A lower bound worked in full for BeCl⁺, (4e, 4o)

The bond length is set to 1.76 Å. H is the Coulomb Hamiltonian of 4 electrons in the 4 natural orbitals of a ¹A₁ CASSCF/cc-pVDZ solution, with 8 inner orbitals (6 a₁, 1 b₁, 1 b₂) kept full.

Orbitals (C2v labels; outer means beyond the valence shells):
1 (b₁), 2 (b₂): Cl 3pπ
3 (b₁), 4 (b₂): partly outer π

With E_pq = Σ_σ a†_pσ a_qσ, and leaving out the constant energy of the nuclei and inner orbitals, H = Σ h_pq E_pq + ½ Σ (pq|rs)(E_pq E_rs − δ_qr E_ps). The integrals below, rounded to whole millihartrees (mEh), define this finite model, whose lower bounds say nothing about the continuum. Those not related to them by permutation symmetry are zero.
h₁₁ = −2057, h₂₂ = −2057, h₃₃ = −1358, h₄₄ = −1358, h₁₃ = −231, h₂₄ = −231
(11|11) = 494, (22|22) = 494, (33|33) = 406, (44|44) = 406, (11|22) = 443, (11|33) = 411, (11|44) = 380, (22|33) = 380, (22|44) = 411, (33|44) = 370
(12|12) = 25, (13|13) = 86, (14|14) = 10, (23|23) = 10, (24|24) = 86, (34|34) = 18
(11|13) = 86, (11|24) = 73, (12|14) = 6, (12|23) = 6, (12|34) = 16, (13|22) = 73, (13|24) = 67, (13|33) = 41, (13|44) = 37, (14|23) = 10, (14|34) = 2, (22|24) = 86, (23|34) = 2, (24|33) = 37, (24|44) = 41

Enclose its lowest singlet energy E by a trial state and a certificate short enough to check.

Energy bounds are rounded outwards (lower ones down, upper ones up), and floors on eigenvalues and the certificate's constant are rounded down. Gaps come from the printed energies.

The determinant Φ with occupations |2200⟩ has E₀ = 2h₁₁ + 2h₂₂ + (11|11) + (22|22) + 4(11|22) − 2(12|12) = −5518. These orthogonal functions have its spin:
E₃₁E₄₂Φ, with squared norm 4 and coupling to Φ 4(13|24) − 2(14|23) = 248
E₃₁²Φ/2, with coupling to Φ (13|13) = 86, lies −2h₁₁ + 2h₃₃ − (11|11) + (33|33) − 4(11|22) + 4(22|33) + 2(12|12) − 2(23|23) = 1088 above it
E₄₂²Φ/2, with coupling to Φ (24|24) = 86
On Φ and these, H − E₀ has the lower triangle [0; 248, 4894; 86, 236, 1088; 86, 236, 0, 1088]. The coefficients 1, −0.04, −0.07, −0.07 give E ≤ −5518 − 22.784/1.0162 ≤ −5540.42. Full CI, which is numerically exact, gives E ≤ −5541.510, so the correlation energy E₀ − E is 23.510 mEh.

On 4 electrons, H is a sum over pairs of K = (h + h′)/3 + v, where h and h′ act on the pair's two electrons and v is their repulsion. A singlet has on average 3 singlet and 3 triplet pairs. Each costs at least K's lowest eigenvalue for its spin (the D condition). The normalized pair 11 has 2×(−2057)/3 + 494 = −877.3, and 12 has (−2057 − 2057)/3 + 443 ± 25. Here are K's blocks, as rounded lower triangles, each with a floor on its eigenvalues that was proved by exact elimination.
Singlet 11, 13, 22, 24, 33, 44: [−877.3; 12.7, −641.3; 25.0, 8.5, −877.3; 8.5, 26.0, 12.7, −641.3; 86.0, −50.9, 10.0, 2.8, −499.3; 10.0, 2.8, 86.0, −50.9, 18.0, −499.3] ≥ −917.7
Singlet 12, 14, 23, 34: [−903.3; 2.0, −748.3; 2.0, 83.0, −748.3; 77.0, −38.0, −38.0, −517.3] ≥ −918.9
Triplet 12, 14, 23, 34: [−953.3; −10.0, −768.3; 10.0, −51.0, −768.3; 57.0, −42.0, 42.0, −553.3] ≥ −961.5
Triplet 13, 24: [−813.3; 6.0, −813.3] ≥ −819.4
So E ≥ −3×918.9 − 3×961.5 = −5641.2, a gap of 424% of the correlation energy.

Holes give the Q condition. The full shell has the Fock elements F₁₁ = −2057 + 494 + 2×443 − 25 + 2×411 − 86 + 2×380 − 10 = 784, F₂₂ = −2057 + 494 + 2×443 − 25 + 2×380 − 10 + 2×411 − 86 = 784, F₃₃ = −1358 + 406 + 2×411 − 86 + 2×380 − 10 + 2×370 − 18 = 1256, F₄₄ = −1358 + 406 + 2×380 − 10 + 2×411 − 86 + 2×370 − 18 = 1256, F₁₃ = 108 and F₂₄ = 108, and the energy tr(h + F) = −2750. Its 4 holes have −F for h and the same repulsion, and form 3 singlet and 3 triplet pairs.
Singlet 11, 13, 22, 24, 33, 44: [−28.7; 70.7, −183.0; 25.0, 8.5, −28.7; 8.5, 26.0, 70.7, −183.0; 86.0, 7.1, 10.0, 2.8, −431.3; 10.0, 2.8, 86.0, 7.1, 18.0, −431.3] ≥ −463.7
Singlet 12, 14, 23, 34: [−54.7; 43.0, −290.0; 43.0, 83.0, −290.0; 77.0, 3.0, 3.0, −449.3] ≥ −464.1
Triplet 12, 14, 23, 34: [−104.7; 31.0, −310.0; −31.0, −51.0, −310.0; 57.0, −1.0, 1.0, −485.3] ≥ −494.0
Triplet 13, 24: [−355.0; 6.0, −355.0] ≥ −361.0
So E ≥ −2750 − 3×464.1 − 3×494.0 = −5624.3, a gap of 352%.

Subtracting squares first does better. Let γ_pq = ⟨E_pq⟩ and Γ_pq,rs = Σ_στ ⟨a†_pσ a†_qτ a_sτ a_rσ⟩ = Γ_qp,sr = Γ_rs,pq in a real state, so that ⟨H⟩ = Σ h_pq γ_pq + ½ Σ (pr|qs) Γ_pq,rs. ‖B‖² is ⟨B†B⟩ summed over any spin components, P†_pq = a†_p↑a†_q↓ + a†_q↑a†_p↓ (one term if p = q), and σ_pq = a†_p σ a_q with Pauli's matrices.
s₁ = ‖P†₁₁ + 0.56P†₂₂ + 0.09P†₃₃ + 0.06P†₄₄‖² = 1.3253 − γ₁₁ − 0.3136γ₂₂ − 0.0081γ₃₃ − 0.0036γ₄₄ + 0.5Γ₁₁,₁₁ + 0.1568Γ₂₂,₂₂ + 0.00405Γ₃₃,₃₃ + 0.0018Γ₄₄,₄₄ + 0.56Γ₁₁,₂₂ + 0.09Γ₁₁,₃₃ + 0.06Γ₁₁,₄₄ + 0.0504Γ₂₂,₃₃ + 0.0336Γ₂₂,₄₄ + 0.0054Γ₃₃,₄₄
s₂ = ‖E₁₃ + 0.39E₂₄ + 0.12E₄₂ + 0.11E₃₁‖² = 0.0121γ₁₁ + 0.0144γ₂₂ + γ₃₃ + 0.1521γ₄₄ + 1.0121Γ₁₃,₃₁ + 0.1665Γ₂₄,₄₂ + 0.22Γ₁₁,₃₃ + 0.3258Γ₁₂,₃₄ + 0.8064Γ₁₄,₃₂ + 0.0936Γ₂₂,₄₄
s₃ = ‖σ₁₁ − 0.81σ₁₃‖² = 3γ₁₁ + 1.9683γ₃₃ − 4.86γ₁₃ − 3Γ₁₁,₁₁ − 1.3122Γ₁₃,₁₃ − 0.6561Γ₁₃,₃₁ + 4.86Γ₁₁,₁₃
s₄ = ‖E₂₄ − 0.25E₃₃ + 0.09E₃₁ + 0.08E₄₂‖² = 0.0081γ₁₁ + 0.0064γ₂₂ + 0.0625γ₃₃ + γ₄₄ − 0.045γ₁₃ + 0.0081Γ₁₃,₃₁ + 1.0064Γ₂₄,₄₂ + 0.0625Γ₃₃,₃₃ + 0.18Γ₁₂,₃₄ − 0.045Γ₁₃,₃₃ + 0.0144Γ₁₄,₃₂ + 0.16Γ₂₂,₄₄ − 0.54Γ₂₃,₄₃
s₅ = ‖P†₂₂ − 0.56P†₁₁ + 0.07P†₄₄ − 0.03P†₃₃‖² = 1.3194 − 0.3136γ₁₁ − γ₂₂ − 0.0009γ₃₃ − 0.0049γ₄₄ + 0.1568Γ₁₁,₁₁ + 0.5Γ₂₂,₂₂ + 0.00045Γ₃₃,₃₃ + 0.00245Γ₄₄,₄₄ − 0.56Γ₁₁,₂₂ + 0.0168Γ₁₁,₃₃ − 0.0392Γ₁₁,₄₄ − 0.03Γ₂₂,₃₃ + 0.07Γ₂₂,₄₄ − 0.0021Γ₃₃,₄₄
s₆ = ‖E₂₁ + 0.96E₄₃ + 0.19E₁₄‖² = γ₁₁ + 0.9216γ₃₃ + 0.0361γ₄₄ + Γ₁₂,₂₁ + 0.0361Γ₁₄,₄₁ + 0.9216Γ₃₄,₄₃ + 0.38Γ₁₁,₂₄ + 0.3648Γ₁₃,₄₄ + 1.92Γ₁₄,₂₃
s₇ = ‖E₁₄ + 0.83E₂₃ + 0.5E₃₄ + 0.36E₁₂‖² = 0.1296γ₂₂ + 0.6889γ₃₃ + 1.25γ₄₄ + 0.72γ₂₄ + 0.1296Γ₁₂,₂₁ + Γ₁₄,₄₁ + 0.6889Γ₂₃,₃₂ + 0.25Γ₃₄,₄₃ + 0.72Γ₁₂,₄₁ + 0.5976Γ₁₃,₂₂ + 1.66Γ₁₃,₄₂ + 0.36Γ₁₄,₂₃ + Γ₁₄,₄₃ + 0.83Γ₂₄,₃₃
s₈ = ‖P†₁₂ − 0.49P†₁₄ + 0.44P†₂₃ + 0.08P†₃₄‖² = 2.8802 − 1.2401γ₁₁ − 1.1936γ₂₂ − 0.2γ₃₃ − 0.2465γ₄₄ − 0.8016γ₁₃ + 0.9096γ₂₄ + Γ₁₂,₁₂ + Γ₁₂,₂₁ + 0.2401Γ₁₄,₁₄ + 0.2401Γ₁₄,₄₁ + 0.1936Γ₂₃,₂₃ + 0.1936Γ₂₃,₃₂ + 0.0064Γ₃₄,₃₄ + 0.0064Γ₃₄,₄₃ − 0.98Γ₁₂,₁₄ + 0.88Γ₁₂,₂₃ + 0.88Γ₁₂,₃₂ + 0.16Γ₁₂,₃₄ − 0.98Γ₁₂,₄₁ + 0.16Γ₁₂,₄₃ − 0.4312Γ₁₄,₂₃ − 0.4312Γ₁₄,₃₂ − 0.0784Γ₁₄,₃₄ − 0.0784Γ₁₄,₄₃ + 0.0704Γ₂₃,₃₄ + 0.0704Γ₂₃,₄₃
s₉ = ‖P†₂₃ − 0.79P†₁₂ − 0.74P†₁₄ − 0.08P†₃₄‖² = 4.3562 − 1.1717γ₁₁ − 1.6241γ₂₂ − 1.0064γ₃₃ − 0.554γ₄₄ + 1.4616γ₁₃ − 1.0092γ₂₄ + 0.6241Γ₁₂,₁₂ + 0.6241Γ₁₂,₂₁ + 0.5476Γ₁₄,₁₄ + 0.5476Γ₁₄,₄₁ + Γ₂₃,₂₃ + Γ₂₃,₃₂ + 0.0064Γ₃₄,₃₄ + 0.0064Γ₃₄,₄₃ + 1.1692Γ₁₂,₁₄ − 1.58Γ₁₂,₂₃ − 1.58Γ₁₂,₃₂ + 0.1264Γ₁₂,₃₄ + 1.1692Γ₁₂,₄₁ + 0.1264Γ₁₂,₄₃ − 1.48Γ₁₄,₂₃ − 1.48Γ₁₄,₃₂ + 0.1184Γ₁₄,₃₄ + 0.1184Γ₁₄,₄₃ − 0.16Γ₂₃,₃₄ − 0.16Γ₂₃,₄₃
s₁₀ = ‖E₂₃ − 0.53E₁₄ − 0.42E₃₄ − 0.25E₁₂‖² = 0.0625γ₂₂ + γ₃₃ + 0.4573γ₄₄ + 0.265γ₂₄ + 0.0625Γ₁₂,₂₁ + 0.2809Γ₁₄,₄₁ + Γ₂₃,₃₂ + 0.1764Γ₃₄,₄₃ + 0.265Γ₁₂,₄₁ − 0.5Γ₁₃,₂₂ − 1.06Γ₁₃,₄₂ + 0.21Γ₁₄,₂₃ + 0.4452Γ₁₄,₄₃ − 0.84Γ₂₄,₃₃

In ⟨H⟩ − 201.8s₁ − 239s₂ − 8.4s₃ − 194s₄ − 158.4s₅ − 36s₆ − 48s₇ − 56s₈ − 24s₉ − 30s₁₀, these coefficients change:
constant: −1.3253×201.8 − 1.3194×158.4 − 2.8802×56 − 4.3562×24 ≥ −742.28
γ₁₁: −2057 + 201.8 − 0.0121×239 − 3×8.4 − 0.0081×194 + 0.3136×158.4 − 36 + 1.2401×56 + 1.1717×24 ≈ −1773.62
γ₂₂: −2057 + 0.3136×201.8 − 0.0144×239 − 0.0064×194 + 158.4 − 0.1296×48 + 1.1936×56 + 1.6241×24 − 0.0625×30 ≈ −1742.27
γ₃₃: −1358 + 0.0081×201.8 − 239 − 1.9683×8.4 − 0.0625×194 + 0.0009×158.4 − 0.9216×36 − 0.6889×48 + 0.2×56 + 1.0064×24 − 30 ≈ −1684.77
γ₄₄: −1358 + 0.0036×201.8 − 0.1521×239 − 194 + 0.0049×158.4 − 0.0361×36 − 1.25×48 + 0.2465×56 + 0.554×24 − 0.4573×30 ≈ −1634.77
γ₁₃: −462 + 4.86×8.4 + 0.045×194 + 0.8016×56 − 1.4616×24 ≈ −402.63
γ₂₄: −462 − 0.72×48 − 0.9096×56 + 1.0092×24 − 0.265×30 ≈ −531.23
Γ₁₁,₁₁: 247 − 0.5×201.8 + 3×8.4 − 0.1568×158.4 ≈ 146.46
Γ₁₂,₁₂: 443 − 56 − 0.6241×24 ≈ 372.02
Γ₁₂,₂₁: 25 − 36 − 0.1296×48 − 56 − 0.6241×24 − 0.0625×30 ≈ −90.07
Γ₁₃,₁₃: 411 + 1.3122×8.4 ≈ 422.02
Γ₁₃,₃₁: 86 − 1.0121×239 + 0.6561×8.4 − 0.0081×194 ≈ −151.95
Γ₁₄,₁₄: 380 − 0.2401×56 − 0.5476×24 ≈ 353.41
Γ₁₄,₄₁: 10 − 0.0361×36 − 48 − 0.2401×56 − 0.5476×24 − 0.2809×30 ≈ −74.31
Γ₂₂,₂₂: 247 − 0.1568×201.8 − 0.5×158.4 ≈ 136.16
Γ₂₃,₂₃: 380 − 0.1936×56 − 24 ≈ 345.16
Γ₂₃,₃₂: 10 − 0.6889×48 − 0.1936×56 − 24 − 30 ≈ −87.91
Γ₂₄,₄₂: 86 − 0.1665×239 − 1.0064×194 ≈ −149.04
Γ₃₃,₃₃: 203 − 0.00405×201.8 − 0.0625×194 − 0.00045×158.4 ≈ 189.99
Γ₃₄,₃₄: 370 − 0.0064×56 − 0.0064×24 ≈ 369.49
Γ₃₄,₄₃: 18 − 0.9216×36 − 0.25×48 − 0.0064×56 − 0.0064×24 − 0.1764×30 ≈ −32.98
Γ₄₄,₄₄: 203 − 0.0018×201.8 − 0.00245×158.4 ≈ 202.25
Γ₁₁,₁₃: 172 − 4.86×8.4 ≈ 131.18
Γ₁₁,₂₂: 25 − 0.56×201.8 + 0.56×158.4 ≈ 0.7
Γ₁₁,₂₄: 12 − 0.38×36 = −1.68
Γ₁₁,₃₃: 86 − 0.09×201.8 − 0.22×239 − 0.0168×158.4 ≈ 12.6
Γ₁₁,₄₄: 10 − 0.06×201.8 + 0.0392×158.4 ≈ 4.1
Γ₁₂,₁₄: 146 + 0.98×56 − 1.1692×24 ≈ 172.82
Γ₁₂,₂₃: 12 − 0.88×56 + 1.58×24 = 0.64
Γ₁₂,₃₂: 146 − 0.88×56 + 1.58×24 = 134.64
Γ₁₂,₃₄: 134 − 0.3258×239 − 0.18×194 − 0.16×56 − 0.1264×24 ≈ 9.22
Γ₁₂,₄₁: 12 − 0.72×48 + 0.98×56 − 1.1692×24 − 0.265×30 ≈ −3.69
Γ₁₂,₄₃: 20 − 0.16×56 − 0.1264×24 ≈ 8.01
Γ₁₃,₂₂: 12 − 0.5976×48 + 0.5×30 ≈ −1.68
Γ₁₃,₃₃: 82 + 0.045×194 = 90.73
Γ₁₃,₄₂: 20 − 1.66×48 + 1.06×30 = −27.88
Γ₁₃,₄₄: 4 − 0.3648×36 ≈ −9.13
Γ₁₄,₂₃: 32 − 1.92×36 − 0.36×48 + 0.4312×56 + 1.48×24 − 0.21×30 ≈ −1.03
Γ₁₄,₃₂: 134 − 0.8064×239 − 0.0144×194 + 0.4312×56 + 1.48×24 ≈ −1.86
Γ₁₄,₃₄: 74 + 0.0784×56 − 0.1184×24 ≈ 75.55
Γ₁₄,₄₃: 4 − 48 + 0.0784×56 − 0.1184×24 − 0.4452×30 ≈ −55.81
Γ₂₂,₃₃: 10 − 0.0504×201.8 + 0.03×158.4 ≈ 4.58
Γ₂₂,₄₄: 86 − 0.0336×201.8 − 0.0936×239 − 0.16×194 − 0.07×158.4 ≈ 14.72
Γ₂₃,₃₄: 4 − 0.0704×56 + 0.16×24 ≈ 3.9
Γ₂₃,₄₃: 74 + 0.54×194 − 0.0704×56 + 0.16×24 ≈ 178.66
Γ₂₄,₃₃: 4 − 0.83×48 + 0.84×30 = −10.64
Γ₃₃,₄₄: 18 − 0.0054×201.8 + 0.0021×158.4 ≈ 17.24
Sharing each, unrounded, among its equal moments gives new integrals, and a new K.
Singlet 11, 13, 22, 24, 33, 44: [−889.49; −2.15, −882.73; 0.70, −1.19, −889.20; −1.19, 2.06, −3.59, −863.72; 12.60, −30.75, 4.58, −7.52, −743.21; 4.10, −6.46, 14.72, −67.23, 17.24, −685.35] ≥ −890.81
Singlet 12, 14, 23, 34: [−890.02; −3.97, −857.03; 0.53, −1.44, −885.10; 8.61, −57.24, 2.74, −770.01] ≥ −890.66
Triplet 12, 14, 23, 34: [−709.87; −0.28, −708.40; 0.11, 0.41, −709.28; 0.61, −1.43, 1.16, −704.04] ≥ −709.99
Triplet 13, 24: [−578.82; 29.94, −565.65] ≥ −602.90
So E ≥ −742.28 − 3×890.81 − 3×709.99 = −5544.68, a gap of 13%, and with the short trial state −5544.68 ≤ E ≤ −5540.42.

What each square buys, with the weights optimized afresh each time:
square | E ≥ with those up to it | E ≥ with all but it
s₁ | −5610.3 | −5612.5
s₂ | −5589.6 | −5588.5
s₃ | −5577.8 | −5579.3
s₄ | −5574.4 | −5558.6
s₅ | −5573.5 | −5574.3
s₆ | −5563.3 | −5558.9
s₇ | −5557.7 | −5561.3
s₈ | −5555.0 | −5557.7
s₉ | −5550.0 | −5553.2
s₁₀ | −5544.2 | −5550.0

A semidefinite program over all squares of aa, a†a† and a†a (DQG) certifies −5541.774 (a gap of 1.1%, in 0.02 s). Adding T1 and T2′, the sums of two squares of cubic operators whose three-electron terms cancel, gives −5541.554 (a gap of 0.19%, in 0.05 s).